Vibrational levels v = 0 to 5 of ⁹Be²⁸Si⁺

The ²Π state of ⁹Be²⁸Si⁺, not rotating and with electron spin ignored, is modelled in cm⁻¹ on the whole line by

H = −4.847 d²/dx² + V, V = 9810y² + 300y³ + 1000y⁴ + 1400y⁵ + 800y⁶, y = 1 − e⁻ˣ < 1.

Here x = 1.4(r − 2.325) for a bond length r in Å, and the reduced mass 6.8164 u gives the kinetic coefficient K = 4.847. V was fitted to CCSD(T)/def2-TZVPP energies from 1.97 to 2.94 Å (rms error 0.9 cm⁻¹ about its unrounded minimum) and made to keep a single well outside that range; the rounded numbers define H.

Enclose the eigenvalues E₀ < … < E₅. Could a single Morse curve have these 6 levels? All claims are about this model, not about experiment.

Bounds, including derived ones and any figure marked "at least", are rounded outwards (lower ones down, upper ones up). Unless stated otherwise, widths and differences come from the printed numbers.

A lower bound on E₅ from a trial function needs one on E₆ first. The Morse curve M = 9980(y + 0.005)² − 27 lies under V, since V − M ≈ 26.75 − 99.8y − 170y² + 300y³ + 1000y⁴ + 1400y⁵ + 800y⁶ is never negative for y ≤ 1 (Sturm's theorem). Its levels, 442.0769(v + ½) − 4.847(v + ½)² − 27, are lower bounds by the min–max principle: E₀ ≥ 192.8, E₁ ≥ 625.2, E₂ ≥ 1047.8, E₃ ≥ 1460.8, E₄ ≥ 1864.1, E₅ ≥ 2257.8 and E₆ ≥ 2641.7.

As trial functions take φ_v = exp(−(45.27 − v)x − 45.6e⁻ˣ) L_v^(90.54 − 2v)(91.2e⁻ˣ), with L a Laguerre polynomial. They are the eigenfunctions of a Morse curve close to 10079(y + 0.00373)², and their mean energies ε and variances σ² are rational. Kato's inequalities, ε − σ²/(β − ε) ≤ E_v ≤ ε + σ²/(ε − α) for E_(v−1) ≤ α < ε < β ≤ E_(v+1), pass each level's best bound so far to its neighbour. Going down, the first step is 2287.591 − 379.6/(2641.7 − 2287.591) for E₅. Going up from E₀ ≤ 217.37, the first step is 645.768 + 129.2/428.398 for E₁.

v | ε | σ² | lower | upper
0 | 217.370 | 54.93 | 217.24 | 217.37
1 | 645.768 | 129.2 | 645.46 | 646.07
2 | 1066.736 | 147.3 | 1066.37 | 1067.09
3 | 1480.538 | 130.8 | 1480.21 | 1480.86
4 | 1887.416 | 160.4 | 1887.01 | 1887.82
5 | 2287.591 | 379.6 | 2286.51 | 2288.55

Lehmann's method uses all functions at once: if (H − λ)(H − 2641.7) is negative on a j-dimensional space, at least j levels lie between λ and 2641.7, and as at most 6 lie below that, E_(6−j) > λ. Take exp(−(40.27 + k)x − 45.6e⁻ˣ) for k = 0, …, N − 1, which span φ₀ to φ₅ at N = 6. With Ritz values from above, the widths, in parts per million of the fundamental (428.5 cm⁻¹), are as follows. The first row is the table above, and the others are taken before rounding. Only the first row's time includes optimizing the exponents.

functions | E₀ | E₁ | E₂ | E₃ | E₄ | E₅ | time
one each | 300 | 1400 | 1700 | 1500 | 1900 | 4800 | 600 ms
N = 6 | <0.001 | 0.033 | 5.5 | 130 | 400 | 2200 | 8 ms
N = 10 | <0.001 | <0.001 | <0.001 | 0.051 | 0.45 | 170 | 10 ms
N = 14 | <0.001 | <0.001 | <0.001 | <0.001 | 0.0018 | 0.19 | 20 ms

For v = 2 and 3, ε is provably below E_v (by up to 0.030), so the mean alone would have been a false upper bound. The best of these enclosures for ⁹Be²⁸Si⁺, rounded outwards, are:

v | E_v | E_v − 2E_(v−1) + E_(v−2)
0 | [217.25172, 217.25173] | –
1 | [645.71341, 645.71342] | –
2 | [1066.75314, 1066.75315] | [−7.42198, −7.42194]
3 | [1480.56813, 1480.56814] | [−7.22476, −7.22472]
4 | [1887.32315, 1887.32316] | [−7.05999, −7.05995]
5 | [2287.15427, 2287.15437] | [−6.92392, −6.92379]

A Morse spectrum has equal second differences, so these levels are not one. Extrapolating it from the lowest three gives 10E₂ − 15E₁ + 6E₀ for v = 5. That lies in [2285.34042, 2285.34073], and is too low by at least 1.8 cm⁻¹.

Gaps and ratios use the printed bounds unless stated. Intermediate decimals and uncertified values are each rounded from full precision.